Delsarte–Yudin and Cohn–Woo three-point bounds for 71 particles on the sphere S⁶ with the logarithmic repulsion −ln r

N = 71 classical particles lie on the unit sphere in ℝ⁷, and r is the chord between two. The energy E sums −ln r over all 2485 pairs, and E₀ is its minimum.

Bounds are rounded outwards (lower ones down, upper ones up). The percentages that pairs and triples leave or close come from the printed bounds.

With t = x·y = 1 − r²/2, a pair has f(t) = −½ ln(2 − 2t). The zonal polynomials of S⁶ are P₁ = t, P₂ = (7t² − 1)/6, P₃ = (3t³ − t)/2, P₄ = (33t⁴ − 18t² + 1)/16, P₅ = (143t⁵ − 110t³ + 15t)/48, P₆ = (143t⁶ − 143t⁴ + 33t² − 1)/32, … By the addition theorem, each structure factor S_k = 1 + (2/71) Σ_pairs P_k(t) is a sum of squares. For h = Σ c_k P_k,
E = 2520.5 c₀ − 35.5 h(1) + Σ_pairs (f − h) + 35.5 Σ_(k≥1) c_k S_k,
so E₀ ≥ 2520.5 c₀ − 35.5 h(1) if h ≤ f and c₁, c₂, … ≥ 0.

Where should h touch f? The uniform moments are ⟨t^j⟩ = 0, 1/7, 0, 1/21, 0, 5/231, … If S₁ to S_m vanished, a particle's 70 partners would have Σ t^j = 71⟨t^j⟩ − 1 = −1, 64/7, −1, 50/21, −1, 124/231, … up to j = m. Rule m, the Gauss or Radau quadrature for these sums, puts w partners at each root t of a polynomial. As f's derivatives are nonnegative, its Hermite interpolant there is an h ≤ f. Each has c_k ≥ 0, and proves E₀ ≥ 35.5 Σ w f. The last column is the rule's own 1 + Σ w P_(m+1)(t), which no real configuration can make negative. All entries are calculated from the unrounded t and w.
m | polynomial | t (w) | f(t) | lower bound | S_(m+1)
1 | 70t + 1 | −0.014 (70) | −0.3537 | −878.9 | −11
2 | (t + 1)(161t − 19) | −1 (8.28), 0.118 (61.72) | −0.6931, −0.2838 | −825.6 | −11
3 | 147t² + 14t − 19 | −0.410 (31.78), 0.315 (38.22) | −0.5185, −0.1574 | −798.50 | −2.3
4 | (t + 1)(171t² − 10t − 19) | −1 (1.5), −0.305 (36.49), 0.364 (32.01) | −0.6931, −0.4798, −0.1204 | −795.36 | −1.2
5 | 108t³ + 63t² − 22t − 7 | −0.740 (5.5), −0.228 (35.5), 0.385 (29) | −0.6236, −0.4491, −0.1038 | −794.673 | 2.1
At m = 6, the rule has a root outside (−1, 1). Rule 5 has S₇ = 2.5, S₈ = −0.059, S₉ = 0.22, S₁₀ = 1.5, S₁₁ = 1.2. Imposing S_k ≥ 0 up to k = 20 gives −794.670.

For an explicit h of degree 5, round the nodes to −0.7, −0.7, −0.2, −0.2, 0.4, 0.4 (doubled where h is tangent). Calculated unrounded and shown to 6 decimals, f's divided differences are
order 0: −0.611888, −0.611888, −0.437734, −0.437734, −0.091161, −0.091161
order 1: 0.294118, 0.348307, 0.416667, 0.577623, 0.833333
order 2: 0.108378, 0.13672, 0.26826, 0.426184
order 3: 0.056684, 0.119582, 0.263207
order 4: 0.05718, 0.130569
order 5: 0.066717
h = −0.611888 + 0.294118(t + 0.7) + 0.108378(t + 0.7)² + 0.056684(t + 0.7)²(t + 0.2) + 0.05718(t + 0.7)²(t + 0.2)² + 0.066717(t + 0.7)²(t + 0.2)²(t − 0.4)
= −0.346747 + 0.498485t + 0.249122t² + 0.184293t³ + 0.150584t⁴ + 0.066717t⁵
= −0.303988 + 0.570025 P₁ + 0.283936 P₂ + 0.157076 P₃ + 0.07301 P₄ + 0.022395 P₅.
Here f − h = (t + 0.7)²(t + 0.2)²(t − 0.4)² f⁽⁶⁾(ξ)/720 ≥ 0, h(1) = 0.802454 and E₀ ≥ −794.69.

Could real particles follow rule 5? Call its shells A, B, C. The polynomials ℓ_a = Σ ℓ_ak P_k that are 1 on shell a and 0 on the others are 0.0959 − 0.2721 P₁ + 1.4867 P₂, 0.4519 − 1.1333 P₁ − 2.7314 P₂, 0.4522 + 1.4055 P₁ + 1.2446 P₂. Sums of their products would be uniform averages, so a pair in shell c, at t, would carry 71 Σ ℓ_ak ℓ_bk P_k(t)/n_k − ℓ_a(1)δ_bc − ℓ_b(1)δ_ac triangles with the other sides a and b, where n_k = 1, 7, 27 counts harmonics. The table uses the unrounded t and ℓ, and takes each triangle on one of its sides.
ab on c | Gram determinant | count
AA on A | −1.455 | 0.223
AB on A | −0.397 | −0.872
AC on A | 0.178 | 5.148
BB on A | 0.272 | 14.129
BC on A | 0.382 | 22.243
CC on A | −0.063 | 1.61
BB on B | 0.821 | 16.277
BC on B | 0.788 | 16.034
CC on B | 0.585 | 9.522
CC on C | 0.67 | 16.041
The count is negative for AB on A. The count is positive, although a negative determinant forbids the triangle, for AA on A and CC on A.

For three distinct particles x, y, z let u = x·y, v = x·z, p = y·z − uv and q = (1 − u²)(1 − v²). The zonal polynomials of the azimuths about x become Q₀ = 1, Q₁ = p, Q₂ = (6p² − q)/5, Q₃ = (8p³ − 3pq)/5, Q₄ = (80p⁴ − 48p²q + 3q²)/35, Q₅ = (24p⁵ − 20p³q + 3pq²)/7, … Averaged over triples, M_k[i, j] = 69⟨u^i v^j Q_k⟩ + ⟨u^(i+j) (1 − u²)^k⟩ is positive semidefinite, by the same addition theorem, and the Gram determinant requires q ≥ p². A semidefinite program adds this up to total degree D, and interval arithmetic verifies its bound.
D | moments | nearest shells t (w) with w > 0.06, uncertified | lower bound | seconds
10 | 66 | −1 (0.2), −0.84 (1.7), −0.55 (7.8), −0.19 (31.9), 0.39 (28.4) | −794.598 | 0.6
12 | 101 | …, −0.54 (8.6), −0.2 (30.5), 0.19 (2.5), 0.39 (26.7), 0.61 (0.1) | −794.534 | 0.8
14 | 146 | …, −0.56 (5.9), −0.36 (10.9), −0.14 (23.7), 0.33 (7.2), 0.41 (20.9) | −794.507 | 11
16 | 203 | …, −0.44 (9.3), −0.21 (21.5), −0.03 (7.7), 0.38 (25.1), 0.48 (2.4) | −794.454 | 32

The best of 1000 numerical descents has, numerically, 27 kinds of site, with t from −1 to 0.528. Its verified energy gives −794.454 ≤ E₀ ≤ −794.208. Random positions average −749.18, so the correlation energy (the amount that the upper bound saves) is 45.03. Pairs alone leave 1.0% of the correlation energy. Triples close 15.6% of that at D = 10, 29.4% at D = 12, 35.3% at D = 14 and 46.8% at D = 16, leaving 0.55%.

At D = 12 the gain over pairs (uncertified) falls to 86% without M₀, 39% without M₁, 44% without M₂ and 70% without M₃. It stays above 95% without any one of q ≥ p², M₄ and M₅. These tests don't cover the other constraints. At D = 16, S₁ to S₉ are 0, 0.00031, 0, 0.00096, 0.080, 2.4, 1.6, 0.74, 0.29 in the relaxed optimum (where 0 means under 10⁻⁴) and 0, 5.3×10⁻⁵, 0.00083, 0.0057, 0.040, 3.1, 0.072, 1.7, 0.059 in the trial. On the trial, the certificate's slack comes from penalized triangles (53%), M₄ (20%), M₃ (9%), M₀ (6%) and smaller terms (12%). No pair's slack can exceed the gap, so interval bounds on it show that a ground state has every r ≥ 0.19.